Delsarte–Yudin bounds for 35 axes on ℝP² with the soft-core repulsion 1/(1 + (r/0.6)³)

N = 35 undirected axes in ℝ³ act as classical particles. Two at an angle θ have the distance r = sin θ. The energy E sums 1/(1 + (r/0.6)³) over all 595 pairs, and E₀ is its minimum. Particles may coincide.

Bounds are rounded outwards (lower ones down, upper ones up). Gaps and the slack on the trial come from the printed bounds.

Write 1/(1 + (r/0.6)³) as f(t), with t = cos²θ. The zonal polynomials of ℝP² are P₁ = (3t − 1)/2, P₂ = (35t² − 30t + 3)/8, P₃ = (231t³ − 315t² + 105t − 5)/16, P₄ = (6435t⁴ − 12012t³ + 6930t² − 1260t + 35)/128, P₅ = (46189t⁵ − 109395t⁴ + 90090t³ − 30030t² + 3465t − 63)/256, … By the addition theorem, each structure factor S_k = 1 + (2/35) Σ_pairs P_k(t) is a sum of squares. For h = Σ c_k P_k,
E = 612.5 c₀ − 17.5 h(1) + Σ_pairs (f − h) + 17.5 Σ_(k≥1) c_k S_k,
so E₀ ≥ 612.5 c₀ − 17.5 h(1) if h ≤ f and c₁, c₂, … ≥ 0. Numerically f = 0.350 + 0.467 P₁ + 0.195 P₂ + 0.0366 P₃ − 0.0125 P₄ − 0.0164 P₅ − 0.0100 P₆ + … The negative P₄ term rules out h = f.

Linear programs find h, and interval arithmetic proves h ≤ f. The dual optimum (uncertified) gives a particle w partners at each contact point t, and its first negative S_k shows the least degree worth trying next.
degree | t (w) with w ≥ 0.01 | f(t) | lower bound | next S_k ≤ −0.002 (k ≤ 30) | seconds
1 | 0.314 (34) | 0.275 | 163.8 | S₂ = −12 | 0.03
2 | 0 (15), 0.563 (19) | 0.178, 0.428 | 188.57 | S₃ = −9.0 | 0.02
3 | 0.037 (15.3), 0.48 (16.5), 1 (2.2) | 0.186, 0.365, 1 | 193.512 | S₆ = −3.8 | 0.03
6 | 0 (9.3), 0.092 (5.4), 0.465 (16.9), 1 (2.3) | 0.178, 0.2, 0.356, 1 | 193.552 | S₉ = −0.22 | 0.03
9 | 0.001 (9.5), 0.096 (5.4), 0.466 (16.9), 1 (2.3) | 0.178, 0.201, 0.356, 1 | 193.552 | – | 0.04

The best of 300 descents puts the particles on 11 sites, to within r = 0.02: 2 sites holding 4 and 9 sites holding 3. Pairs of sites lie at t = 0 (×7), 0.016 (×2), 0.020 (×8), 0.022 (×4), 0.148 (×4), 0.318 (×4), 0.426 (×8), 0.436 (×4), 0.495 (×2), 0.518 (×8), 0.564 (×4). Its S_k start 0.00089, 0.057, 0.023, 9.4, 2.1, 1.1. Its verified energy gives 193.552 ≤ E₀ ≤ 193.847. Random positions average 208.42, so the correlation energy (the amount that the upper bound saves) is 14.57. Relative to the correlation energy, the gap is 206% at degree 1, 36% at 2, 2.3% at 3, 2.0% at 6 and 2.0% at 9.

A short certificate is exactly
h = 0.34449 + 0.4455 P₁ + 0.1766 P₂ + 0.0334 P₃,
with h ≤ f proved on 21 subintervals. It has h(1) = 0.99999 against f(1) = 1, so E₀ ≥ 193.500. Its slack on the trial is 0.347. From unrounded values, the S_k supply 56.9% of that, including S₂ (51.0%) and S₃ (3.9%). The table shares out the rest, assigning the trial's pairs to the nearest local minimum of f − h.
t | P₁, P₂, P₃ | f | h | pairs | share of slack
0.036 | −0.446, 0.246, −0.101 | 0.18581 | 0.18581 | 250 | 9.0%
0.48 | 0.22, −0.417, −0.102 | 0.36550 | 0.36546 | 306 | 34.0%
1 | 1, 1, 1 | 1.00000 | 0.99999 | 39 | 0.1%

The same h gives E₀ ≥ 0.172245N² − 0.499995N for every N.
N | lower | trial's sites × occupancy | upper
33 | 171.074 | 11×3 | 171.248
34 | 182.115 | 1×4 + 10×3 | 182.400
35 | 193.500 | 2×4 + 9×3 | 193.847
36 | 205.229 | 1×4 + 10×3 + 1×2 | 205.623
37 | 217.303 | 1×4 + 11×3 | 217.743

Must particles come close? If all pairs have r ≥ r₀, h ≤ f is only needed there, and degree 30 gives E ≥ 193.582 for r₀ = 0.02, E ≥ 193.730 for r₀ = 0.05 and E ≥ 194.172 for r₀ = 0.1. The last exceeds the upper bound, so every ground state has a pair with r < 0.1.